Raising a lower bound with cutting planes, one fixed square at a time: one C–N σ bond and one N–H σ bond of allylamine with its C3–N bond stretched to 2.95 Å

Allylamine (C₃H₇N, SMILES C=CCN, with its heavy atoms numbered from the left), with its C3–N bond stretched from 1.46 to 2.95 Å. Bond lengths in Å: N–H10 1.02. We keep 4 electrons in 4 localized RHF/6-31G* orbitals, and freeze the other 28. Filled in the mean field: 1 = σ(N–H10), 2 = σ(C3–N). Empty: 3 = σ*(C3–N), 4 = σ*(N–H10).

Let a_p and b_p remove an up and a down electron from orbital p, and E_pq = a_p†a_q + b_p†b_q. Then H = Σ h_pq E_pq + ½ Σ (pq|rs) (E_pq E_rs − δ_qr E_ps) is defined by these rounded integrals, with h_pq = h_qp and (pq|rs) = (qp|rs) = (rs|pq). Any others are set to zero. That can drop small repulsion integrals. With that and the rounding, this H is only a model of the active space. Energies are in millihartree.
h11 = −2293, h22 = −1445, h33 = −1174, h44 = −1264, h12 = −51, h13 = 9, h14 = −194, h23 = 376, h24 = −23, h34 = 18
(11|11) = 768, (11|22) = 388, (11|33) = 328, (11|44) = 679, (22|22) = 408, (22|33) = 395, (22|44) = 364, (33|33) = 448, (33|44) = 311, (44|44) = 660
(12|12) = 26, (13|13) = 19, (14|14) = 170, (23|23) = 171, (24|24) = 14, (34|34) = 12
(11|12) = 3, (11|13) = 6, (11|14) = 50, (11|23) = −170, (11|24) = 16, (11|34) = 2, (22|12) = 16, (22|13) = −11, (22|14) = 78, (22|23) = −57, (33|12) = 10, (33|13) = −9, (33|14) = 68, (33|23) = 26, (33|34) = 2, (44|13) = 7, (44|14) = 14, (44|23) = −156, (44|24) = 13, (44|34) = 4
(12|13) = −21, (12|14) = 10, (12|23) = −6, (12|24) = 13, (12|34) = −13, (13|14) = −3, (13|23) = −2, (13|24) = −12, (13|34) = 12, (14|23) = −58, (14|24) = −6, (14|34) = 6, (23|24) = −3, (23|34) = −4, (24|34) = −12

E₀ is the lowest energy of this finite-basis H for 4 electrons with total spin 0. ⟨H⟩ is linear in the moments γ_pq = ⟨E_pq⟩ and Γ(pq|rs) = ⟨E_pq E_rs⟩ − δ_qr γ_ps, the spin-free one- and two-electron reduced density matrices (RDMs). As H is real, we can take the state to be real, with γ_pq = γ_qp and Γ(pq|rs) = Γ(rs|pq) = Γ(qp|sr). Minimizing ⟨H⟩ over all values of the moments that meet a chosen set of necessary conditions is a semidefinite program, and gives a lower bound (the variational 2-RDM method, or bootstrap).

Our operators are the excitations E_pq, the triplet excitations M_pq = √6 b_p†a_q, the singlet pairs S_pq = b_q a_p + b_p a_q, the triplet pairs T_pq = √6 a_q a_p, the hole pairs S† and T†, and c_p = √2 a_p and c†. The square roots only clear fractions. Averaging a state over all directions of its spin leaves γ and Γ unchanged, so we always do so, for trial states too. Then γ and Γ determine the averages of our operators' products, through ⟨a_p†a_q⟩ = γ_pq/2, ⟨a_p†b_r†b_s a_q⟩ = [2Γ(pq|rs) + Γ(ps|rq)]/6 and ⟨a_p†a_r†a_s a_q⟩ = [Γ(pq|rs) − Γ(ps|rq)]/6, and the same with a and b exchanged.

The N-representability conditions that we impose are:
- Sum rules, two for the number of electrons and one for the total spin: Σ γ_pp = 4, Σ_r Γ(pq|rr) = 3γ_pq and Σ_r Γ(pr|rq) = 0.
- The square O†O has ⟨O†O⟩ ≥ 0 for every real combination O of the operators in a chosen basis, so that their moment matrix ⟨A†B⟩ is positive semidefinite. It has a block for each type of operator, and the constant 1 counts as type E. Complete blocks give the P (S, T), Q (S†, T†) and G (E, M) conditions.

For a cubic operator O, the three-body terms cancel in the anticommutator {O†, O} = O†O + OO†, which we take as its square. So ⟨{O†, O}⟩ ≥ 0 is one more condition on the same moments (Erdahl). Cubic operators in the basis get blocks of their own, with entries ⟨{A†, B}⟩. The blocks Ec and Ma hold the products E_pq c_r (spin 1/2) and M_pq a_r (spin 3/2), and if complete they give the T2 condition. Sc and Ta hold S_pq c_r (spin 1/2) and T_pq a_r (spin 3/2), and give T1. Not all are independent, as S_pq c_r + S_qr c_p + S_rp c_q = 0.

This H is small enough to diagonalize, so we do that first. To make a trial state, we take the main kets of the exact lowest state, and optimize and round their amplitudes. This trial state, which we don't normalize, gives an upper bound. In its kets, pq creates the singlet pair a_p†b_q† + a_q†b_p†, and pp creates a_p†b_p†.
ψ = 1000|11 22⟩ − 426|11 33⟩ + 92|11 23⟩ − 88|22 44⟩ + 40|33 44⟩ − 21|12 34⟩ + 17|11 34⟩ − 12|12 33⟩ + 8|14 23⟩ − 7|22 33⟩ − 7|23 44⟩ − 5|11 44⟩ − 5|12 44⟩ + 5|14 22⟩ − 4|13 44⟩ + 3|22 34⟩ + 3|24 33⟩
Its energy is U ≈ −4892.937, and its correlation energy, counted from its first ket, is 93. The orbitals hold 1.98, 1.68, 0.32 and 0.02 electrons. By the gap we mean U minus the lower bound, and by a gain or loss a rise or fall of the lower bound. We also use E₀ to judge our progress and decide when to stop.

We start with every linear and quadratic operator in the basis. The bound is then −4894.696.

Instead of enlarging the basis, we now add cutting planes: single conditions ⟨{O†, O}⟩ ≥ 0, in which O has up to 5 terms with fixed coefficients. The most violated cut on a few operators is the lowest eigenvector of their moment matrix at the minimizer. We also try 1 − θ times that matrix plus θ times the trial state's, which favours an O that nearly annihilates ψ. The eigenvectors are scaled and rounded to integers.

If the square averages to −v at the minimizer and to s in ψ, then moving the minimizer a fraction v/(v + s) of the way to ψ satisfies the cut. So its gain has the ceiling gap × v/(v + s). At each step we search the cubic operators for small sets that give a violated cut, and shortlist up to ten by cheap estimates that use ψ. We make their cuts for θ = 0, 0.5, 0.8 and 0.95, and discard any that the minimizer satisfies. We try the rest by solving again, and keep the best. Those that we show or work through are picked afterwards: the winner, and a random sample that favours cuts from the same set. Choices are made before rounding, and ties or very near ties are broken arbitrarily. Gains, losses and computed bounds follow from the rounded gaps, so a very small gain or loss shows as zero. Moments, matrix entries, weights and other diagnostics are each rounded from unrounded values, so they can disagree in the last digits, or show as zero when small. Numbers are computed in floating point unless they are called proved. Proved bounds are rounded outwards, and the windows between them come from the printed numbers, as do percentages. By the minimizer we mean the optimal moments, taken near their analytic centre if they aren't unique.

The dual solution is a certificate: it writes ⟨H⟩ as the bound plus nonnegative terms, such as weighted squares. A term's slack is its value in ψ, so the slacks add up to the gap and show where the bound, or ψ, falls short. In a tight certificate, an operator's square can therefore have a large weight only if the operator nearly annihilates ψ. A certificate's split into squares isn't unique, so squares that we quote in different places can come from different splits.

Step 1. The gap is 1.759. We try 27 cuts, and show 7.
Slack in each block or other part of the certificate, leaving out any that rounds to zero: E 0.88, M 0.52, S 0.18, S† 0.14, T 0.02, T† 0.02.
Terms with most slack, taking at most one from each block: the square of E22 + 0.98 E33 + 0.91 E12 − 1.98 + … with weight 42 has 0.54; the square of M14 − 0.55 M33 − 0.52 M22 − 0.09 M41 + … with weight 109 has 0.40.
The minimizer has Γ(12|24) = −0.020 (−0.015 in ψ; coefficient 26 in ⟨H⟩, counting every term with this moment) and Γ(14|41) = 0.0005 (−0.0005 in ψ; coefficient 170 in ⟨H⟩). For A = M11a4 and B = M21a2,
⟨{A†, A}⟩ = 3γ11 − 3Γ(11|11) − Γ(11|44) − 2Γ(14|41) = 0.00004
⟨{A†, B}⟩ = −2Γ(12|24) − Γ(14|22) = 0.0153, ⟨{B†, B}⟩ = 3γ22 − Γ(11|22) − 2Γ(12|21) − 3Γ(22|22) = 0.0444
In ψ, these entries are 0.0053; 0.0105, 0.043.
θ | O | ⟨{O†, O}⟩ | in ψ | ceiling | gain
0 | 3A − B | −0.047 | 0.028 | 1.10 | 0.266
0.95 | 4A − B | −0.077 | 0.044 | 1.12 | 0.250
0.5 | 14 E21c4 − 10 E24c1 − 3 E34c4 − E12c4 | −3.0 | 2.3 | 1.00 | 0.409
0.8 | 14 M11a4 + M21a3 | −1.2 | 0.49 | 1.25 | 0.352
0.8 | 10 M22a4 − 8 M11a4 − 6 M21a3 + 2 M31a2 + M23a4 | −3.5 | 0.53 | 1.53 | 0.569
0.8 | 6 M11a4 − 4 M22a4 + 3 M21a3 − M31a2 − M32a4 | −1.0 | 0.18 | 1.49 | 0.518
0.95 | 15 M22a3 + M12a4 | −1.3 | 0.58 | 1.22 | 0.313
We keep the square of 10 M22a4 − 8 M11a4 − 6 M21a3 + 2 M31a2 + M23a4. To see why M22a4 and M23a4 go together, note that (M22a4)†|11 23⟩ = −(M23a4)†|11 22⟩. These kets have amplitudes 92 and 1000 in ψ, so they cancel in the adjoint of M22a4 + 0.092 M23a4. Its square averages to 0.0091 in ψ, against 0.051 for M22a4 alone.

Step 2. The gap is 1.190. We try 23 cuts, and show 6.
The minimizer has Γ(12|12) = 0.019 (0.006 in ψ; coefficient 26 in ⟨H⟩). For A = M12a3, B = M11a4, C = M21a3 and D = M31a2,
⟨{A†, A}⟩ = 3γ11 − 2Γ(11|22) − 2Γ(11|33) − Γ(12|21) − Γ(13|31) + Γ(22|33) − Γ(23|32) = 0.0018
⟨{A†, B}⟩ = Γ(12|43) − Γ(13|42) = −0.0009, ⟨{B†, B}⟩ = 3γ11 − 3Γ(11|11) − Γ(11|44) − 2Γ(14|41) = 0.0027
⟨{A†, C}⟩ = −3Γ(12|12) = −0.0572, ⟨{B†, C}⟩ = −2Γ(12|34) − Γ(14|32) = −0.0535, ⟨{C†, C}⟩ = 3γ22 − 2Γ(11|22) + Γ(11|33) − Γ(12|21) − Γ(13|31) − 2Γ(22|33) − Γ(23|32) = 0.945
⟨{A†, D}⟩ = 3Γ(13|13) = −0.1176, ⟨{B†, D}⟩ = −2Γ(13|24) − Γ(14|23) = −0.111, ⟨{C†, D}⟩ = −3Γ(23|23) = 2.130, ⟨{D†, D}⟩ = 3γ33 + Γ(11|22) − 2Γ(11|33) − Γ(12|21) − Γ(13|31) − 2Γ(22|33) − Γ(23|32) = 4.96
In ψ, these entries are 0.0018867; 0.000223, 0.005284; −0.017451, −0.052852, 0.938606; −0.035654, −0.10815, 2.12696, 4.96003.
θ | O | ⟨{O†, O}⟩ | in ψ | ceiling | gain
0 | 8A + 7B + 3C − D | −0.73 | 0.077 | 1.08 | 0.211
0.5 | 8B + 8A + 3C − D | −0.80 | 0.060 | 1.11 | 0.247
0.95 | 9B + 9A + 3C − D | −1.0 | 0.05 | 1.13 | 0.267
0.95 | 16 M21a4 + 11 M22a3 + M12a4 | −1.5 | 0.46 | 0.91 | 0.169
0.8 | 21 M43a4 + 16 M22a3 + 14 M21a4 + M12a4 | −4.6 | 0.40 | 1.09 | 0.157
0 | 6 S24c3 − 6 S34c2 − 6 S44c1 + 3 S33c1 + S22c1 | −0.92 | 0.11 | 1.06 | 0.197
We keep the square of 9 M11a4 + 9 M12a3 + 3 M21a3 − M31a2. Note that M21a3|11 33⟩ = −M31a2|11 22⟩. These kets have amplitudes −426 and 1000 in ψ, so they cancel in M21a3 − 0.43 M31a2. Its square averages to 0.027 in ψ, against 0.94 for M21a3 alone.

Step 3. The gap is 0.923. We try 26 cuts, and show 6.
Slack by part: E 0.35, M 0.10, S 0.16, S† 0.07, T 0.06, T† 0.06, cuts 0.12.
The minimizer has Γ(13|42) = 0.0011 (0.0001 in ψ; coefficient −24 in ⟨H⟩) and Γ(22|44) = 0.0306 (0.0282 in ψ). For A = M21a2, B = M42a3 and C = M31a2,
⟨{A†, A}⟩ = 3γ22 − Γ(11|22) − 2Γ(12|21) − 3Γ(22|22) = 0.0428
⟨{A†, B}⟩ = Γ(12|43) + 2Γ(13|42) = 0.00335, ⟨{B†, B}⟩ = 3γ44 + Γ(22|33) − 2Γ(22|44) − Γ(23|32) − Γ(24|42) − 2Γ(33|44) − Γ(34|43) = 0.002
⟨{A†, C}⟩ = 3γ23 − 2Γ(11|23) − Γ(12|31) − 3Γ(22|23) = −0.4636, ⟨{B†, C}⟩ = 3Γ(13|43) = −0.0034, ⟨{C†, C}⟩ = 3γ33 + Γ(11|22) − 2Γ(11|33) − Γ(12|21) − Γ(13|31) − 2Γ(22|33) − Γ(23|32) = 4.96
In ψ, these entries are 0.04283; 0.0004, 0.0013; −0.4572, 0.000, 4.96.
θ | O | ⟨{O†, O}⟩ | in ψ | ceiling | gain
0 | 11A − 7B + C | −0.43 | 0.086 | 0.77 | 0.033
0.95 | 11A − 6B + C | −0.39 | 0.078 | 0.77 | 0.035
0.95 | 40 M21a2 − 13 M42a3 + 4 M31a2 | −3.4 | 1.4 | 0.65 | 0.030
0.5 | 25 M31a4 + 23 M42a4 + 11 M22a3 − 2 M41a3 + M23a4 | −7.3 | 2.1 | 0.72 | 0.073
0 | 7 S23c4 − 7 S24c3 + 7 S44c1 + 4 S13c2 + S33c4 | −0.86 | 0.23 | 0.73 | 0.055
0.95 | 20 S33c2 + 9 S14c3 + 7 S34c2 + S22c4 − S33c1 | −1.9 | 0.17 | 0.85 | 0.037
We keep the square of 25 M31a4 + 23 M42a4 + 11 M22a3 − 2 M41a3 + M23a4. Note that M42a4|12 34⟩ = M41a3|11 33⟩ and M42a4|14 23⟩ = −M41a3|11 33⟩. In ψ, |12 34⟩, |14 23⟩ and |11 33⟩ have amplitudes −21, 8 and −426, so they cancel in M42a4 − 0.068 M41a3. Its square averages to 0.0048 in ψ, against 0.010 for M42a4 alone.

Step 4. The gap is 0.850. We try 24 cuts, and show 6.
Terms with most slack: the square of E33 + 0.89 E22 + 0.62 E23 − 1.88 + … with weight 212 has 0.18; the square of S34 − 0.08 S24 + 0.07 S14 − 0.06 S12 + … with weight 31 has 0.08; the square of M33 + 0.84 M44 − 0.36 M23 − 0.06 M12 + … with weight 39 has 0.08.
For A = S13c2, B = S23c1 and C = S22c1,
⟨{A†, A}⟩ = 4 − 2γ11 − 2γ22 − 2γ33 + Γ(11|22) + 2Γ(11|33) + 2Γ(13|31) + Γ(22|33) = 0.0134
⟨{A†, B}⟩ = −2 + γ11 + γ22 + γ33 − Γ(11|33) + Γ(12|21) − Γ(13|31) − Γ(22|33) − Γ(23|32) = −0.0257, ⟨{B†, B}⟩ = 4 − 2γ11 − 2γ22 − 2γ33 + Γ(11|22) + Γ(11|33) + 2Γ(22|33) + 2Γ(23|32) = 0.061
⟨{A†, C}⟩ = 2γ23 − 2Γ(11|23) − 2Γ(12|31) − 2Γ(22|23) = −0.307, ⟨{B†, C}⟩ = −4γ23 + 2Γ(11|23) + 4Γ(22|23) = 0.616, ⟨{C†, C}⟩ = 8 − 4γ11 − 8γ22 + 4Γ(11|22) + 4Γ(22|22) = 6.61
In ψ, these entries are 0.0150; −0.02629, 0.061; −0.3045, 0.6098, 6.613.
θ | O | ⟨{O†, O}⟩ | in ψ | ceiling | gain
0 | 11A − 5B + C | −0.33 | 0.048 | 0.74 | 0.024
0.8 | 12A − 5B + C | −0.38 | 0.047 | 0.76 | 0.024
0.5 | 31 M33a4 + 9 M12a3 − 3 M23a4 + M21a3 | −2.4 | 0.55 | 0.69 | 0.032
0.5 | 22 M33a4 − 18 M42a3 + 12 M12a3 − 5 M32a4 + M21a3 | −2.7 | 0.80 | 0.66 | 0.024
0.95 | 12 S13c2 − 5 S23c1 − 4 S24c1 + S22c1 | −0.55 | 0.043 | 0.79 | 0.036
0.5 | 13 S23c4 + 10 S23c1 − 10 S44c1 + 3 S33c1 + S33c4 | −1.1 | 0.28 | 0.68 | 0.028
We keep the square of 12 S13c2 − 5 S23c1 − 4 S24c1 + S22c1. Note that S13c2|11 23⟩ = −0.5 S22c1|11 22⟩. These kets have amplitudes 92 and 1000 in ψ, so they cancel in S13c2 + 0.046 S22c1. Its square averages to 0.0010 in ψ, against 0.015 for S13c2 alone.

Step 5. The gap is 0.814. We try 16 cuts, and show 7.
For A = M21a2, B = M31a2 and C = M32a4,
⟨{A†, A}⟩ = 3γ22 − Γ(11|22) − 2Γ(12|21) − 3Γ(22|22) = 0.0414
⟨{A†, B}⟩ = 3γ23 − 2Γ(11|23) − Γ(12|31) − 3Γ(22|23) = −0.4596, ⟨{B†, B}⟩ = 3γ33 + Γ(11|22) − 2Γ(11|33) − Γ(12|21) − Γ(13|31) − 2Γ(22|33) − Γ(23|32) = 4.957
⟨{A†, C}⟩ = Γ(12|34) + 2Γ(14|32) = −0.022, ⟨{B†, C}⟩ = Γ(12|24) + Γ(13|34) − Γ(14|22) + 2Γ(14|33) = −0.03, ⟨{C†, C}⟩ = 3γ33 − 2Γ(22|33) + Γ(22|44) − Γ(23|32) − Γ(24|42) − 2Γ(33|44) − Γ(34|43) = 0.94
In ψ, these entries are 0.04283; −0.45716, 4.96; −0.018, −0.023, 0.94.
θ | O | ⟨{O†, O}⟩ | in ψ | ceiling | gain
0 | 31A + 3B + C | −1.7 | 0.45 | 0.64 | 0.023
0.5 | 32A + 3B + C | −1.9 | 0.37 | 0.68 | 0.026
0.8 | 40A + 4B + C | −2.6 | 0.91 | 0.60 | 0.019
0.95 | 21 M21a2 − 2 M22a4 + 2 M31a2 | −0.74 | 0.22 | 0.63 | 0.022
0.95 | 40 M21a2 + 4 M31a2 − 2 M42a3 + M32a4 | −2.4 | 0.91 | 0.59 | 0.017
0.8 | 40 S23c1 − 22 S11c4 + 10 S22c4 − 4 S22c1 + 3 S33c4 | −6.6 | 1.9 | 0.63 | 0.020
0.5 | 24 S23c4 + 16 S23c1 − 16 S44c1 + 5 S33c1 + 2 S33c4 | −3.4 | 0.86 | 0.65 | 0.035
We keep the square of 24 S23c4 + 16 S23c1 − 16 S44c1 + 5 S33c1 + 2 S33c4. Note that (S23c4)†|11 23⟩ = −(S33c4)†|11 22⟩. These kets have amplitudes 92 and 1000 in ψ, so they cancel in the adjoint of S23c4 + 0.092 S33c4. Its square averages to 0.0050 in ψ, against 0.061 for S23c4 alone.

Step 6. The gap is 0.779. We try 17 cuts, and show 6.
For A = M21a2 and B = M31a2,
⟨{A†, A}⟩ = 3γ22 − Γ(11|22) − 2Γ(12|21) − 3Γ(22|22) = 0.04128
⟨{A†, B}⟩ = 3γ23 − 2Γ(11|23) − Γ(12|31) − 3Γ(22|23) = −0.4577, ⟨{B†, B}⟩ = 3γ33 + Γ(11|22) − 2Γ(11|33) − Γ(12|21) − Γ(13|31) − 2Γ(22|33) − Γ(23|32) = 4.958
In ψ, these entries are 0.04283; −0.45716, 4.96.
θ | O | ⟨{O†, O}⟩ | in ψ | ceiling | gain
0 | 11A + B | −0.12 | 0.085 | 0.46 | 0.007
0.95 | 21 M21a2 − 2 M22a4 + 2 M31a2 | −0.61 | 0.22 | 0.57 | 0.013
0.5 | 33 M21a2 + 3 M31a2 + M32a4 | −1.7 | 0.38 | 0.64 | 0.015
0.5 | 33 M33a4 + 19 M42a3 − 3 M23a4 + M21a3 | −2.2 | 0.40 | 0.66 | 0.003
0 | 15 S11c4 + 12 S13c4 − 6 S14c2 − 3 S22c4 − S33c4 | −0.85 | 0.61 | 0.45 | 0.007
0.5 | 32 S23c4 + 26 S23c1 + 7 S33c1 + 6 S22c4 + 5 S33c4 | −3.0 | 1.0 | 0.58 | 0.011
We keep the square of 33 M21a2 + 3 M31a2 + M32a4.

Step 7. The gap is 0.764. We try 24 cuts, and show 8.
The minimizer has γ13 = 0.006 (0.002 in ψ; coefficient 18 in ⟨H⟩). For A = S22c3, B = S11c4, C = S13c4, D = S33c2 and F = S22c4,
⟨{A†, A}⟩ = 8 − 8γ22 − 4γ33 + 4Γ(22|22) + 4Γ(22|33) = 0.0031
⟨{A†, B}⟩ = 0, ⟨{B†, B}⟩ = 8 − 8γ11 − 4γ44 + 4Γ(11|11) + 4Γ(11|44) = 0.0032
⟨{A†, C}⟩ = −2Γ(12|42) = −0.0003, ⟨{B†, C}⟩ = −4γ13 + 4Γ(11|13) + 2Γ(13|44) = −0.0013, ⟨{C†, C}⟩ = 4 − 2γ11 − 2γ33 − 2γ44 + 2Γ(11|33) + Γ(11|44) + 2Γ(13|31) + Γ(33|44) = 0.0014
⟨{A†, D}⟩ = 4γ23 − 4Γ(22|23) − 4Γ(23|33) = 0.0014, ⟨{B†, D}⟩ = 0, ⟨{C†, D}⟩ = 2Γ(13|42) = −0.0008, ⟨{D†, D}⟩ = 8 − 4γ22 − 8γ33 + 4Γ(22|33) + 4Γ(33|33) = 0.0022
⟨{A†, F}⟩ = −4γ34 + 4Γ(22|34) = 0.0514, ⟨{B†, F}⟩ = 4Γ(12|12) = 0.0485, ⟨{C†, F}⟩ = 4Γ(12|32) = 0.014, ⟨{D†, F}⟩ = −4Γ(23|43) = −0.015, ⟨{F†, F}⟩ = 8 − 8γ22 − 4γ44 + 4Γ(22|22) + 4Γ(22|44) = 1.25
In ψ, these entries are 0.00256; 0, 0.0025; −0.0001, −0.00005, 0.0012; 0.0002, 0, 0.0001, 0.0017; 0.0465, 0.0233, 0.002, −0.002, 1.25.
θ | O | ⟨{O†, O}⟩ | in ψ | ceiling | gain
0 | 10A + 9B + 6C − 5D − F | −0.56 | 0.36 | 0.47 | 0.015
0.5 | 14A + 10B + 7C − 6D − F | −0.87 | 0.23 | 0.60 | 0.019
0.8 | 17A + 10B + 7C − 6D − F | −1.0 | 0.18 | 0.65 | 0.017
0.95 | 19A + 10B + 6C − 5D − F | −0.89 | 0.16 | 0.65 | 0.013
0.8 | 40 M31a4 − 21 M32a3 − 3 M11a3 + M23a4 − M41a3 | −1.4 | 0.88 | 0.47 | 0.008
0.5 | 40 M21a4 + 20 M31a4 + 2 M21a3 + M12a4 | −2.9 | 0.85 | 0.59 | 0.034
0.95 | 40 M21a4 + 13 M31a4 − 3 M43a4 + 2 M21a3 + M12a4 | −2.4 | 0.72 | 0.59 | 0.019
0.95 | 40 S22c3 − 12 S33c2 − 2 S22c4 − S11c3 | −2.9 | 1.0 | 0.57 | 0.014
We keep the square of 40 M21a4 + 20 M31a4 + 2 M21a3 + M12a4. Since M31a4 takes an electron from the nearly empty σ*(N–H10), and its adjoint puts an electron into the nearly full σ(N–H10), both nearly annihilate ψ, and its square averages to only 0.0012 there.

Step 8. The gap is 0.730. We try 22 cuts, and show 6.
The minimizer has Γ(11|33) = 0.639 (0.631 in ψ). For A = M31a4, B = M32a3 and C = M33a4,
⟨{A†, A}⟩ = 3γ33 − 2Γ(11|33) + Γ(11|44) − Γ(13|31) − Γ(14|41) − 2Γ(33|44) − Γ(34|43) = 0.00154
⟨{A†, B}⟩ = Γ(12|43) − Γ(13|42) = 0.00095, ⟨{B†, B}⟩ = 3γ33 − Γ(22|33) − 2Γ(23|32) − 3Γ(33|33) = 0.00514
⟨{A†, C}⟩ = −3Γ(13|33) + Γ(13|44) − Γ(14|43) = −0.0068, ⟨{B†, C}⟩ = 2Γ(23|34) + Γ(24|33) = 0.00856, ⟨{C†, C}⟩ = 3γ33 − 3Γ(33|33) − Γ(33|44) − 2Γ(34|43) = 0.0453
In ψ, these entries are 0.00125; 0.00022, 0.0059; −0.0051, 0.0082, 0.043.
θ | O | ⟨{O†, O}⟩ | in ψ | ceiling | gain
0 | 4A − 2B + C | −0.013 | 0.0095 | 0.42 | 0.006
0.5 | 5A − 2B + C | −0.017 | 0.010 | 0.46 | 0.005
0.95 | 6A − 2B + C | −0.017 | 0.012 | 0.43 | 0.003
0.95 | 7 M31a4 + 6 M33a4 − 3 M32a3 − 2 M11a4 − M32a4 | −0.18 | 0.005 | 0.71 | 0.008
0.95 | 40 M41a4 + 11 M32a4 − 4 M23a4 + M41a3 | −2.6 | 1.3 | 0.49 | 0.006
0 | 28 M41a4 − 12 M42a4 + 8 M32a4 − 3 M23a4 + 2 M41a3 | −2.5 | 0.33 | 0.64 | 0.031
We keep the square of 28 M41a4 − 12 M42a4 + 8 M32a4 − 3 M23a4 + 2 M41a3.

Step 9. The gap is 0.699. We try 21 cuts, and show 7.
The minimizer has γ33 = 0.324 (0.320 in ψ) and Γ(13|22) = 0.016 (0.002 in ψ; coefficient −22 in ⟨H⟩). For A = S33c2, B = S14c3 and C = S13c2,
⟨{A†, A}⟩ = 8 − 4γ22 − 8γ33 + 4Γ(22|33) + 4Γ(33|33) = 0.0019
⟨{A†, B}⟩ = −2Γ(12|43) − 2Γ(13|42) = −0.0036, ⟨{B†, B}⟩ = 4 − 2γ11 − 2γ33 − 2γ44 + Γ(11|33) + 2Γ(11|44) + 2Γ(14|41) + Γ(33|44) = 0.006
⟨{A†, C}⟩ = −4γ13 + 2Γ(13|22) + 4Γ(13|33) = 0.0054, ⟨{B†, C}⟩ = γ24 − Γ(11|24) − Γ(12|41) + Γ(23|34) = 0.0037, ⟨{C†, C}⟩ = 4 − 2γ11 − 2γ22 − 2γ33 + Γ(11|22) + 2Γ(11|33) + 2Γ(13|31) + Γ(22|33) = 0.015
In ψ, these entries are 0.00166; −0.0007, 0.0052; 0.00353, 0.0032, 0.015.
θ | O | ⟨{O†, O}⟩ | in ψ | ceiling | gain
0 | 3A + 2B − C | −0.034 | 0.0084 | 0.56 | 0.026
0.5 | 5A + 3B − 2C | −0.10 | 0.018 | 0.59 | 0.030
0.8 | 3A − C + B | −0.023 | 0.0034 | 0.61 | 0.026
0.5 | 40 S12c4 + 5 S23c4 − 2 S11c3 + S44c3 | −3.3 | 1.6 | 0.47 | 0.076
0 | 3 S33c2 + 2 S14c3 − S13c2 + S14c2 | −0.044 | 0.012 | 0.55 | 0.025
0.5 | 36 S22c3 − 23 S13c2 + 18 S14c2 + 3 S33c1 + S33c4 | −6.1 | 0.80 | 0.62 | 0.033
0.8 | 18 S33c2 + 8 S14c3 − 8 S23c4 + 5 S23c1 + 2 S22c4 | −1.3 | 0.10 | 0.65 | 0.044
We keep the square of 40 S12c4 + 5 S23c4 − 2 S11c3 + S44c3. Since S12c4 takes an electron from the nearly empty σ*(N–H10), and its adjoint puts an electron into the nearly full σ(N–H10), both nearly annihilate ψ, and its square averages to only 0.0094 there.

Step 10. The gap is 0.623. We try 24 cuts, and show 7.
Terms with most slack: the square of E14 + 0.23 E22 + 0.22 E33 − 0.45 + … with weight 435 has 0.10; the square of S23† − 0.9 S12† − 0.54 S14† − 0.5 S22† + … with weight 27 has 0.09; the square of S12c4 + 0.12 S23c4 − 0.05 S11c3 + 0.03 S44c3 with weight 67 has 0.07.
The minimizer has Γ(22|44) = 0.0314 (0.0282 in ψ). For A = M21a4, B = M11a3 and C = M31a2,
⟨{A†, A}⟩ = 3γ22 − 2Γ(11|22) + Γ(11|44) − Γ(12|21) − Γ(14|41) − 2Γ(22|44) − Γ(24|42) = 0.0011
⟨{A†, B}⟩ = −2Γ(12|43) − Γ(13|42) = −0.0037, ⟨{B†, B}⟩ = 3γ11 − 3Γ(11|11) − Γ(11|33) − 2Γ(13|31) = 0.011
⟨{A†, C}⟩ = −3Γ(23|24) = −0.076, ⟨{B†, C}⟩ = −3Γ(13|23) = −0.06, ⟨{C†, C}⟩ = 3γ33 + Γ(11|22) − 2Γ(11|33) − Γ(12|21) − Γ(13|31) − 2Γ(22|33) − Γ(23|32) = 4.94
In ψ, these entries are 0.00192; −0.00064, 0.0093; −0.0837, −0.0584, 4.96.
θ | O | ⟨{O†, O}⟩ | in ψ | ceiling | gain
0 | 40A + 16B + C | −3.2 | 1.0 | 0.47 | 0.024
0.5 | 40A + 12B + C | −2.8 | 0.66 | 0.50 | 0.023
0.8 | 40A + 10B + C | −2.4 | 0.59 | 0.50 | 0.020
0.95 | 40A + 8B + C | −2.0 | 0.59 | 0.48 | 0.016
0.8 | 5 M21a4 + M11a3 + M31a3 | −0.045 | 0.010 | 0.51 | 0.026
0.5 | 6 M43a4 + 5 M21a4 − 5 M33a4 − 4 M31a4 + M32a4 | −0.26 | 0.046 | 0.53 | 0.026
0.5 | 14 S22c3 + 13 S13c4 + 7 S11c4 − 6 S14c3 − S22c4 | −1.8 | 0.21 | 0.56 | 0.035
We keep the square of 14 S22c3 + 13 S13c4 + 7 S11c4 − 6 S14c3 − S22c4.

Step 11. The gap is 0.588. We try 19 cuts, and show 6.
Slack by part: E 0.17, M 0.03, S 0.05, S† 0.14, T 0.01, T† 0.01, cuts 0.18.
The minimizer has Γ(22|44) = 0.0312 (0.0282 in ψ). For A = M21a4, B = M43a4 and C = M31a3,
⟨{A†, A}⟩ = 3γ22 − 2Γ(11|22) + Γ(11|44) − Γ(12|21) − Γ(14|41) − 2Γ(22|44) − Γ(24|42) = 0.0013
⟨{A†, B}⟩ = −Γ(12|43) − 2Γ(13|42) = −0.00159, ⟨{B†, B}⟩ = 3γ44 − Γ(33|44) − 2Γ(34|43) − 3Γ(44|44) = 0.0022
⟨{A†, C}⟩ = −2Γ(23|34) − Γ(24|33) = −0.0093, ⟨{B†, C}⟩ = Γ(13|44) + 2Γ(14|43) = −0.0012, ⟨{C†, C}⟩ = 3γ33 − Γ(11|33) − 2Γ(13|31) − 3Γ(33|33) = 0.057
In ψ, these entries are 0.001921; −0.000416, 0.0008; −0.008215, −0.00036, 0.052.
θ | O | ⟨{O†, O}⟩ | in ψ | ceiling | gain
0 | 5A + 3B + C | −0.039 | 0.010 | 0.47 | 0.013
0.8 | 6A + 4B + C | −0.059 | 0.013 | 0.48 | 0.014
0.95 | 6A + 5B + C | −0.060 | 0.014 | 0.48 | 0.010
0.95 | 5 M21a4 + 3 M43a4 − M21a2 | −0.031 | 0.0066 | 0.48 | 0.009
0.5 | 10 M33a4 − 8 M21a4 − 6 M43a4 − M23a4 | −0.45 | 0.14 | 0.45 | 0.011
0.5 | 7 S13c2 − 6 S23c1 + 6 S33c2 − 5 S22c3 + S22c1 | −0.44 | 0.073 | 0.50 | 0.028
We keep the square of 7 S13c2 − 6 S23c1 + 6 S33c2 − 5 S22c3 + S22c1.

Steps 12 to 22, showing only what we keep:
step | gap | θ | O | ⟨{O†, O}⟩ | in ψ | ceiling | gain
12 | 0.560 | 0.8 | 30 S24c3 − 16 S23c4 − 15 S44c1 + 5 S12c4 − 3 S33c4 | −2.5 | 0.25 | 0.51 | 0.036
13 | 0.524 | 0.95 | 35 M21a4 − 14 M22a3 − 9 M11a2 + 9 M11a4 + M31a2 | −2.6 | 0.19 | 0.49 | 0.018
14 | 0.506 | 0.5 | 5 S33c2 − 2 S13c2 − 2 S34c1 | −0.044 | 0.015 | 0.38 | 0.008
15 | 0.498 | 0.5 | 40 S22c3 − 14 S33c2 − 11 S12c4 − 3 S23c1 + S33c4 | −1.2 | 0.49 | 0.35 | 0.013
16 | 0.485 | 0.5 | 10 S23c4 − 7 S44c1 + 3 S33c1 + S22c1 + S33c4 | −0.24 | 0.058 | 0.39 | 0.011
17 | 0.474 | 0.5 | 16 S22c3 + 14 S11c4 + 10 S13c4 − S22c4 | −0.38 | 0.29 | 0.269 | 0.009
18 | 0.465 | 0 | 15 S11c4 − 7 S12c4 + 6 S24c3 + S11c3 | −0.43 | 0.14 | 0.35 | 0.011
19 | 0.454 | 0 | 9 M21a2 + 7 M12a3 + 5 M11a2 + 4 M32a3 + 2 M21a3 | −0.20 | 0.10 | 0.30 | 0.004
20 | 0.450 | 0.5 | 40 S24c1 + 34 S22c3 − 29 S33c2 + S33c1 + S33c4 | −3.1 | 1.0 | 0.34 | 0.004
21 | 0.446 | 0.8 | 35 M21a4 + 9 M11a3 − 4 M41a4 − 3 M21a3 + 2 M31a2 | −0.71 | 0.091 | 0.40 | 0.006
22 | 0.440 | 0 | 14 S33c2 − 12 S22c3 − 9 S23c1 + S22c1 | −0.31 | 0.31 | 0.220 | 0.006

With 22 cuts, the bound is −4893.371 and the gap is 0.434. We stop here to keep the program small. These are the cuts' weights in the final certificate, and what each is now worth:
step | gain when added | weight now | loss if removed now
1 | 0.569 | 0 | 0.000
2 | 0.267 | 0.064 | 0.006
3 | 0.073 | 0 | 0.000
4 | 0.036 | 0.070 | 0.022
5 | 0.035 | 0.011 | 0.008
6 | 0.015 | 0.006 | 0.000
7 | 0.034 | 0.025 | 0.029
8 | 0.031 | 0.022 | 0.039
9 | 0.076 | 0.053 | 0.149
10 | 0.035 | 0 | 0.000
11 | 0.028 | 0 | 0.000
12 | 0.036 | 0.033 | 0.048
13 | 0.018 | 0.002 | 0.000
14 | 0.008 | 0 | 0.000
15 | 0.013 | 0.021 | 0.012
16 | 0.011 | 0.19 | 0.020
17 | 0.009 | 0.020 | 0.004
18 | 0.011 | 0.062 | 0.017
19 | 0.004 | 0.045 | 0.005
20 | 0.004 | 0.0053 | 0.012
21 | 0.006 | 0.019 | 0.009
22 | 0.006 | 0.039 | 0.006
Putting the cuts' terms into the basis instead (37 more operators), so that the solver can choose the coefficients, leaves a gap of 0.145.

Completing every cubic block would leave a gap of 0.020.

The sum-of-squares certificate for the conditions that we chose, rounded to rational numbers and verified in exact arithmetic, proves E₀ ≥ −4893.371.

With the trial state, we have proved −4893.371 ≤ E₀ ≤ −4892.936, a window of 0.435, or 0.47% of ψ's correlation energy. Our earlier diagonalization gave E₀ ≈ −4892.953, so the lower bound is off by 0.418 and the upper by 0.017.